A strict-correlation bound on the ground state of two electrons hopping on 6 sites of a square lattice

A finite lattice model has two spin-polarized electrons, at most one per site. The sites are A (1,0), B (0,1), C (1,1), D (1,2), E (1,3), F (1,4):

    A
  B C
    D
    E
    F

The softened Coulomb pair energy 300/√(r² + 9) is rounded to w = 95, 90, 83, 80, 71, 69, 60 at squared distances r² = 1, 2, 4, 5, 9, 10, 16. A trap 28r² around D gives the rounded site energies v = A 112, B 56, C 28, D 0, E 28, F 112. With n_i counting the particles on site i, the Hamiltonian is Ĥ = T + Σ v_i n_i + W, where W is the total repulsion and T hops with amplitude −t = −10 along the bonds AC, BC, CD, DE, EF. E₀ is its lowest eigenvalue.

Bounds are rounded outwards (lower ones down, upper ones up). Gaps come from the printed numbers.

The pair energies are
   B  C  D  E  F
A 90 95 83 71 60
B    95 90 80 69
C       95 83 71
D          95 83
E             95

Upper bounds. Without hopping, a best configuration (list of occupied sites) is CD, with repulsion 95 and site energy 28, so E₀ ≤ 123. A trial vector from diagonalizing 15 states gives E₀ ≤ 110.8208, with ⟨n⟩ = A 0.01, B 0.08, C 0.70, D 0.73, E 0.47, F 0.01. Gaps are relative to the 12.1792 that hopping gains.

Lower bounds. For any potential u, Ĥ = (T + Σ (v_i + u_i) n_i) + (W − Σ u_i n_i). The first part describes free fermions, and is at least the sum of its lowest filled levels, which are rounded down here. The second is classical, and is at least its minimum over the 15 configurations.
1. Take u = 0. The filled levels sum to −6.1566 + 24.9313 = 18.7747. The classical minimum is 60, at AF. So E₀ ≥ 78.7747 (gap 263%).
2. Take u = −v, which leaves bare hopping. The filled levels sum to −19.0212 − 11.7558 = −30.7770. The classical minimum is 95 + 28 = 123, at CD (tied with DE). So E₀ ≥ 92.2230 (gap 153%).
3. Take the mean field of the trial occupations, Σ_{j≠i} w_ij ⟨n_j⟩, rounded and shifted: u = (50, 53, 0, 2, 18, 43). The filled levels sum to −3.3951 + 29.0112 = 25.6161. The classical minimum is 60 − 93 = −33, at AF. So E₀ ≥ −7.3839 (gap 971%).
4. Maximize over u, which is Kohn–Sham theory with the strictly correlated functional, and round: u = (0, 7, 12, 24, 12, 0). The filled levels sum to 15.1849 + 36.5616 = 51.7465. The classical minimum is 83 − 24 = 59, at AD (tied with AE, BD, CD, CE, CF, DE and DF). So E₀ ≥ 110.7465 (gap 0.61%).

Before u is rounded, mixtures of the free ground states and of the classical minima share one density, A 0.01, B 0.09, C 0.70, D 0.73, E 0.47, F 0.01 (uncertified; rounding makes them total 2.01). The determinant of the filled levels is itself a trial state, with energy at most 110.9. The gap of 0.0743 has two sources: the trial vector lies 0.0103 above step 4's sum of levels and 0.0640 above its classical minimum. Eight of the vector's likeliest configurations are
configuration | repulsion W | Σu | W − Σu above its minimum | probability
CD | 95 | 36 | 0 | 0.455
CE | 83 | 24 | 0 | 0.241
DE | 95 | 36 | 0 | 0.206
BD | 90 | 31 | 0 | 0.059
BE | 80 | 19 | 2 | 0.020
AD | 83 | 24 | 0 | 0.0077
DF | 83 | 24 | 0 | 0.0038
AE | 71 | 12 | 0 | 0.0034

Changing the hopping, with u optimized anew and each gap relative to that hopping's gain:
t | E₀ ≥, with u = 0 | E₀ ≥, best u | E₀ ≤ | gap
2 | 87.5 | 122.355787 | 122.356211 | 0.066%
5 | 85.4 | 119.3035 | 119.3148 | 0.31%
10 | 78.7 | 110.7465 | 110.8208 | 0.61%
20 | 58.5 | 87.909 | 88.154 | 0.70%
50 | −19.8 | 6.004 | 6.492 | 0.42%
200 | −467.3 | −445.48 | −444.81 | 0.12%